Weighted cluster bounds for the Hubbard model on a two-dimensional net with triangles, four-rings, 8-rings and five sites per cell at n = 1

Spin-½ electrons move on an infinite two-dimensional lattice with sites A, B, C, D and E in each cell. Each cell's bonds, with the far end's cell offset in brackets, are of four types:
  α: A–B, C–D, A–C(1,0), B–D(1,0)
  β: B–C
  γ: B–E, C–E
  δ: B–C(1,1)
Coordination numbers are 2 for A, D and E, and 5 for B and C.

  H = −Σ_bonds t T_ij + Σ_sites U d_i,

with T_ij = Σ_σ (c†_iσ c_jσ + h.c.), n_i = n_i↑ + n_i↓ and d_i = n_i↑ n_i↓. Here t = 1 and U = 6. There is n = 1 electron per site, and e is the ground-state energy per site. How well do clusters of 2 to 8 sites, and stars, bound e from below?

Bounds are rounded outwards (lower ones down, upper ones up), and levels are rounded down unless marked “about”. Unless stated otherwise, gaps and percentages come from the printed numbers.

Single bonds. Sharing each site's terms equally among its bonds writes H − μ Σ n_i, with μ = 3, as a sum of two-site operators h.
  α, 4 per cell (1 = A, 2 = B): h = −T_12 + 3 d_1 + 1.2 d_2 − 1.5 n_1 − 0.6 n_2. With N = 0 to 4 electrons the lowest levels are 0, −1.05 − 0.05√481 ≥ −2.1466, −1.05 − 0.05√2041 ≥ −3.3089, −1.05 − 0.05√481 ≥ −2.1466 and 0.
  β, 1 per cell (1 = B, 2 = C): h = −T_12 + 1.2(d_1 + d_2) − 0.6(n_1 + n_2). The levels are 0, −1.6, −0.6 − 0.2√109 ≥ −2.6881, −1.6 and 0.
  γ, 2 per cell (1 = B, 2 = E): h = −T_12 + 1.2 d_1 + 3 d_2 − 0.6 n_1 − 1.5 n_2. The levels are 0, −1.05 − 0.05√481 ≥ −2.1466, −1.05 − 0.05√2041 ≥ −3.3089, −1.05 − 0.05√481 ≥ −2.1466 and 0.
  δ, 1 per cell (1 = B, 2 = C): the same h as β.
A cell has ⟨Σ n_i⟩ = 5, so e ≥ [4 × (−3.3089) − 2.6881 + 2 × (−3.3089) − 2.6881 + 3 × 5]/5 ≥ −2.0460.

Stars. Give each site its own terms, with μ = 3, and half of each of its bonds. Its neighbours then enter through a single orbital 2, with hopping ½√(Σt²).
  A and D: Σt² = 2 × 1², so h = −√0.5 T_12 + 6 d_1 − 3 n_1, with lowest levels 0, −1.5 − 0.5√11 ≥ −3.1584, −1.5 − 0.5√17 ≥ −3.5616, −1.5 − 0.5√11 ≥ −3.1584 and 0 for N = 0 to 4.
  B and C: Σt² = 5 × 1², so h = −√1.25 T_12 + 6 d_1 − 3 n_1, with lowest levels 0, −1.5 − 0.5√14 ≥ −3.3709, −1.5 − 0.5√29 ≥ −4.1926, −1.5 − 0.5√14 ≥ −3.3709 and 0 for N = 0 to 4.
  E: Σt² = 2 × 1², so h = −√0.5 T_12 + 6 d_1 − 3 n_1, with lowest levels 0, −1.5 − 0.5√11 ≥ −3.1584, −1.5 − 0.5√17 ≥ −3.5616, −1.5 − 0.5√11 ≥ −3.1584 and 0 for N = 0 to 4.
So e ≥ [2 × (−3.5616) + 2 × (−4.1926) − 3.5616 + 3 × 5]/5 = −0.8140.

Upper bounds come from trial states. Uncorrelated sites, filled at random so as to minimize just the on-site terms, have energy 0. A Hartree–Fock state in a doubled cell (local spins up to 0.45, hardly any net spin) gives e ≤ −0.4443. Separate strips holding 15/16 of the bonds, in matrix-product states of bond dimension 120, give e ≤ −0.4959. A gap is the distance from a lower bound to −0.4959, relative to the energy 0.4959 gained over the uncorrelated sites.

Anderson's clusters. Averaging a ground state over the lattice's symmetries keeps its energy and gives equivalent terms equal means. The equivalent sites are A ~ D and B ~ C. So if a cluster operator h has the same total coefficient, for each type of term, as one cell of H − μ Σ n_i, then 5e − 5μ = ⟨h⟩, which is at least the lowest level λ of h over all sectors of particle number and Sᶻ. Each bound has its own best μ, and a cluster's means refer to a mixture of the lowest states of h with the right density. Several clusters (I, II, …) may share h, and then their λ add. In equal sharing, each of them counts once for every symmetric copy that it has per cell. The table gives the lower bound on e when each total is shared equally, and when the shares are optimized. Sites are named by position, so B10 is site B of cell (1,0).
row | sites | shape | bonds | largest sector | equal weights | optimized | gap | seconds
(a) | B00 C00 E00; A00 B00 C11 | triangle; path | 1β 2γ; 1α 1δ | 9 | −1.3917 | −1.2487 | 152% | 0.2
(b) | A00 B00 C00 E00; B00 C00 E00 C11 | triangle, one dangling site; triangle, one dangling site | 1α 1β 2γ; 1β 2γ 1δ | 36 | −1.4459 | −1.2380 | 150% | 0.4
(c) | A00 B00 C00 E00 C11 | triangle, two dangling sites | 1α 1β 2γ 1δ | 100 | −1.2171 | −0.9561 | 93% | 0.3
(d) | A00 B00 C00 E00 D10 C11 | triangle, three dangling sites | 2α 1β 2γ 1δ | 400 | −0.9098 | −0.6896 | 39% | 0.6
(e) | A00 B00 C00 E00 C10 D10 C11 | triangle, 4-ring, one dangling site | 4α 1β 2γ 1δ | 1225 | −0.7755 | −0.6134 | 24% | 2
(f) | A00 B00 C00 E00 C10 D10 E10 C11 | triangle, 4-ring, two dangling sites | 4α 1β 3γ 1δ | 4900 | −0.7616 | −0.6093 | 23% | 9
With equal weights (b) loses to some smaller cluster. Optimized, (d) with 6 sites beats every equal-weight row.

Number the sites as listed, from 1. Row (a) has bonds β 12, γ 13 23 in I and α 12, δ 23 in II. Its optimized weights, at μ = 2.42, round to
  h on I = −T_12 − 2(T_13 + T_23)/2 + 4.74(d_1 + d_2)/2 + 6 d_3 − 2.76(n_1 + n_2)/2 − 2.42 n_3.
  h on II = −4 T_12 − T_23 + 12 d_1 + 7.3 d_2 − 0.04 d_3 − 4.84 n_1 − 2.05 n_2 − 0.03 n_3.
With 0, 1, 2, … electrons the lowest levels are about 0.00, −3.81, −6.684, −6.684, −5.68, −3.69, 0.38 on I; 0.00, −7.73, −11.662, −11.659, −11.659, −4.93, 5.42 on II. The proved minima give e ≥ [−6.6839 − 11.6625 + 2.42 × 5]/5 ≥ −1.2493. A separate certificate, not shown, has less rounded coefficients, and its own minima over all particle numbers give −1.2487.

Row (c) has bonds α 12, β 23, γ 24 34, δ 25. Its optimized weights, at μ = 2.85, round to
  h = −4 T_12 − T_23 − 1.77 T_24 − 0.23 T_34 − T_25 + 12 d_1 + 11.82 d_2 − 0.02 d_3 + 0.2 d_5 + 6 d_4 − 5.7 n_1 − 5.63 n_2 − 0.01 n_3 − 0.06 n_5 − 2.85 n_4.
The levels are about 0.00, −10.00, −16.50, −18.94, −19.031, −19.032, −19.033, −18.85, −16.03, −9.05, 1.50. The proved minimum gives e ≥ [−19.0335 + 2.85 × 5]/5 = −0.9567. A separate certificate with less rounded coefficients gives −0.9561.

Row (d) has bonds α 12 25, β 23, γ 24 34, δ 26. Its optimized weights, at μ = 2.93, round to
  h = −4(T_12 + T_25)/2 − T_23 − 1.62 T_24 − 0.38 T_34 − T_26 + 12(d_1 + d_5)/2 + 11.54 d_2 − 0.05 d_3 + 0.51 d_6 + 6 d_4 − 5.86(n_1 + n_5)/2 − 5.67 n_2 − 0.03 n_3 − 0.16 n_6 − 2.93 n_4.
The levels are about 0.00, −8.04, −13.18, −15.74, −17.85, −18.099, −18.098, −18.095, −17.65, −15.43, −12.68, −7.47, 0.70. The proved minimum gives e ≥ [−18.0987 + 2.93 × 5]/5 ≥ −0.6898. A separate certificate with less rounded coefficients gives −0.6896.

Row (e) has bonds α 12 15 26 56, β 23, γ 24 34, δ 27. In its certificate, at μ = 2.93, h is the sum over rows of the coefficient times the average of the operators.
operators | equal share | mean at equal shares (uncertified) | optimized coefficient, rounded
T_ij on α bonds, total −4:
  T_12, T_26 | 1/2 | 0.53 | −3.01
  T_15, T_56 | 1/2 | 0.90 | −0.99
T_ij on γ bonds, total −2:
  T_24 | 1/2 | 0.36 | −1.49
  T_34 | 1/2 | 1.29 | −0.51
d_i on B and C, total 12:
  d_2 | 1/4 | 0.16 | 10.71
  d_3 | 1/4 | 0.06 | 0.37
  d_5 | 1/4 | 0.09 | 0.14
  d_7 | 1/4 | 0.14 | 0.78
n_i on B and C, total −5.86:
  n_2 | 1/4 | 1.01 | −5.37
  n_3 | 1/4 | 0.92 | −0.32
  n_5 | 1/4 | 1.00 | 0.02
  n_7 | 1/4 | 1.06 | −0.19
The terms that leave no choice add −T_23 − T_27 + 12(d_1 + d_6)/2 + 6 d_4 − 5.86(n_1 + n_6)/2 − 2.93 n_4.
The levels are about 0.00, −7.28, −12.01, −14.66, −16.95, −17.44, −17.696, −17.717, −17.56, −17.19, −16.42, −14.06, −11.23, −6.53, 0.70. The proved minimum gives e ≥ [−17.7167 + 2.93 × 5]/5 ≥ −0.6134. Equal weights let ⟨T_34⟩ exceed ⟨T_24⟩ by 0.93, and the optimum brings both to about 0.63.

Reweighting (e) gains 0.1621, or 58% of its gap at equal weights. By the unrounded bounds of separate runs, reweighting only T_ij gives 39% of that gain, only d_i gives 12% and only n_i gives 7%. Reweighting all but T_ij gives 23%, all but d_i gives 40% and all but n_i gives 53%.

The gap 0.1175 of (e) splits among the terms of H by the difference of their uncertified means:
term | coefficient per site | mean in the bound | in the best trial state | part of the gap
T_ij on α bonds | −0.8 | 0.7070 | 0.6381 | 0.0551
T_ij on β bonds | −0.2 | 0.6016 | 0.2742 | 0.0655
T_ij on γ bonds | −0.4 | 0.6292 | 0.6499 | −0.0083
T_ij on δ bonds | −0.2 | 0.8626 | 0.2794 | 0.1166
d_i on A and D | 2.4 | 0.0622 | 0.0519 | −0.0247
d_i on B and C | 2.4 | 0.1182 | 0.0867 | −0.0756
d_i on E | 1.2 | 0.0531 | 0.0437 | −0.0113
These approximate parts add up to 0.1173.

Result: −0.6093 ≤ e ≤ −0.4959, a gap of 23%. The lower bound comes from row (f), by a separate certificate that is not shown. The best mean-field energy found, −0.4443, is too high by 0.0516 to 0.1650.